A moment bootstrap for the t–J model on a chain with hexagons and four sites per cell at n = 1/2

Spin-½ electrons move on an infinite one-dimensional lattice with sites A, B, C and D in each cell, and the operators c are projected so that no site is doubly occupied. Each cell's bonds, with the far end's cell offset in brackets, are of three types:
  α: A–D, B–C
  β: C–D, A–B(1)
  γ: B–C(1), D–A(1)
Each site has three bonds.

  H = Σ_bonds [−t T_ij + J(S_i·S_j − (1/4) n_i n_j)],

with T_ij = Σ_σ (c†_iσ c_jσ + h.c.), n_i = n_i↑ + n_i↓ and S_i the spin at i. Here t = 1 and J = 2. There are n = 1/2 electrons per site, or 2 per cell, and e is the ground-state energy per site. Which families of operators raise the lower bound on e most?

Bounds on e are rounded outwards (lower ones down, upper ones up), and a tiny safety margin can shift even round values. Gaps and percentages come from the rounded bounds.

For any operators O_a, the matrix ⟨O_a† O_b⟩ is positive semidefinite. The expectation values (moments) of a ground state averaged over the symmetries of H obey this. So the least energy of all symmetric moments that do, and that have the given density, is a lower bound, which a sum of squares certifies. Sites are named by position, so B1 is site B of cell 1. The equation of motion
  [c↑(A1), H] = −[c↑(D0) + c↑(D1) + c↑(B2)] − 0.5 [n(D0) + n(D1) + n(B2)] c↑(A1) + ([S(D0) + S(D1) + S(B2)]·σ c(A1))↑ + 0.5 n(A1) [c↑(D0) + c↑(D1) + c↑(B2)] − (S(A1)·σ [c(D0) + c(D1) + c(B2)])↑
suggests which O to try, with σ the Pauli matrices.

Positive density matrices on single bonds, kept throughout, give e ≥ −1.5001. At that optimum the amplitudes g = ⟨c†_i↑ c_j↑⟩ around a site have Σg² = 3 × 0.0288² ≈ 0.002, within Pauli's limit ⟨n↑⟩(1 − ⟨n↑⟩) = 0.250 × 0.750 ≈ 0.188. Operators are taken from windows: those of radius 0 to 3, counted in bonds, around the sites A0 C0 D0 hold 3, 8, 15 and 21 sites. Taking as O every c_i and c†_i in the largest window gains nothing at this precision. That optimum has Σg² = 0.020² + 0.021² + 0.019² ≈ 0.001. The site is empty, spin up or spin down with probabilities 0.500, 0.250 and 0.250, and Cauchy–Schwarz limits Σg² to 0.500 × 0.250 ≈ 0.125.

Upper bounds come from trial states. Uncorrelated sites, filled at random, have energy −0.1875. A Fermi sea with one fixed spin direction on each site in a quadrupled cell (a net spin of 0.19 per site, densities that differ by up to 0.62 on equivalent sites) gives e ≤ −0.8012. Matrix-product states of bond dimension 16, 40 and 100 give e ≤ −1.0232, −1.0596 and −1.0804. A gap is the distance from a lower bound to −1.0804, relative to the energy −0.1875 + 1.0804 = 0.8929 gained over the uncorrelated sites.

Each round now tries every remaining family and keeps the best. One-site operators fill the window of radius 2, and the others that of radius 1, which has 7 bonds. Here a pair i, j is a bond; a triple i, j, k is any three connected sites; l is two bonds from i; ñ_i = n_i − 2/3. Adjoints and all spin components are included. The 4-site ρ is the density matrix of the sites A0 B0 B1 C1. Trials above a size limit were skipped. Each entry is the rise of the rounded lower bound, in percent of the distance 0.4197 from −1.5001 to the upper bound, and 0 stands for anything under 0.05.
family | new moments at first | round 1 | round 2 | round 3 | round 4
{n_i, S_i, c†_i c_j} | 134 | 0 | 4.9 | 1.3 | 0.4
c_i c_j | 26 | 0 | 0 | 0 | 0
ñ_i c_j | 106 | 0 | 9.6 | not tried | not tried
S_i c_j | 142 | 49.5 | kept | kept | kept
c†_i c_j c_k | 876 | 0 | 11.7 | kept | kept
c_i c_l | 90 | 0 | 0 | 0 | 0
S_i c_l | 352 | 0 | 5.3 | not tried | not tried
S_i S_l | 94 | 0 | 0 | 0 | 0
4-site ρ | 92 | 32.1 | 7.3 | 2.9 | kept
Once S_i c_j is in, the gain from c†_i c_j c_k grows from 0% to 11.7%. Once S_i c_j is in, the gain from ñ_i c_j grows from 0% to 9.6%. Most of what 4-site ρ offered in round 1 is also supplied by S_i c_j.

In the ladder each row adds to those above it. The last columns are some uncertified means at one optimum. Sums and limits use their unrounded values.
added | moments | largest matrix | seconds for this solve alone | lower bound | gap | S_i·S_j on α | T_ij on β | S_i·S_j on β | T_ij on γ | S_i·S_j on γ | Σg² | its Cauchy–Schwarz limit
bonds only | 10 | 2 | <0.1 | −1.5001 | 47% | −0.332 | 0.115 | −0.332 | 0.115 | −0.332 | 0.002 | 0.125
c_i | 37 | 21 | <0.1 | −1.5001 | 47% | −0.345 | 0.083 | −0.344 | 0.077 | −0.346 | 0.001 | 0.125
S_i c_j | 179 | 35 | <0.1 | −1.2923 | 24% | −0.133 | 0.456 | −0.138 | 0.516 | −0.131 | 0.041 | 0.125
c†_i c_j c_k | 1337 | 89 | 2 | −1.2431 | 18% | −0.144 | 0.431 | −0.136 | 0.439 | −0.136 | 0.032 | 0.125
4-site ρ | 1374 | 89 | 2 | −1.2309 | 17% | −0.137 | 0.444 | −0.128 | 0.482 | −0.125 | 0.035 | 0.125
{n_i, S_i, c†_i c_j} | 1432 | 89 | 2 | −1.2293 | 17% | −0.133 | 0.445 | −0.127 | 0.485 | −0.124 | 0.036 | 0.125
A spin with three neighbours has Σ_j S_i·S_j ≥ −1.25. In the row 'c_i', a site holds a spin with probability 0.500, which allows −0.625, yet the sum is −1.035. The later rows respect this to 0.01.

From the bound −1.2293 after round 4, leaving out c_i costs 0.1350; S_i c_j costs 0.1023; c†_i c_j c_k costs 0.0267; 4-site ρ costs 0.0082; {n_i, S_i, c†_i c_j} costs 0.0016.

The gap 0.1489 of the best bound splits among the terms of H by the difference of their uncertified means:
term | coefficient per site | mean in the bound | in the best trial state | part of the gap
T_ij on α bonds | −0.5 | 0.3737 | 0.3452 | 0.0143
S_i·S_j on α bonds | 1 | −0.1333 | −0.0998 | 0.0335
n_i n_j on α bonds | −0.25 | 0.2759 | 0.2447 | 0.0078
T_ij on β bonds | −0.5 | 0.4452 | 0.4584 | −0.0066
S_i·S_j on β bonds | 1 | −0.1270 | −0.0891 | 0.0379
n_i n_j on β bonds | −0.25 | 0.2558 | 0.2115 | 0.0111
T_ij on γ bonds | −0.5 | 0.4848 | 0.4879 | −0.0016
S_i·S_j on γ bonds | 1 | −0.1239 | −0.0808 | 0.0431
n_i n_j on γ bonds | −0.25 | 0.2411 | 0.2037 | 0.0094

Result: −1.2293 ≤ e ≤ −1.0804, a gap of 17%. The best mean-field energy found, −0.8012, is too high by 0.2792 to 0.4281.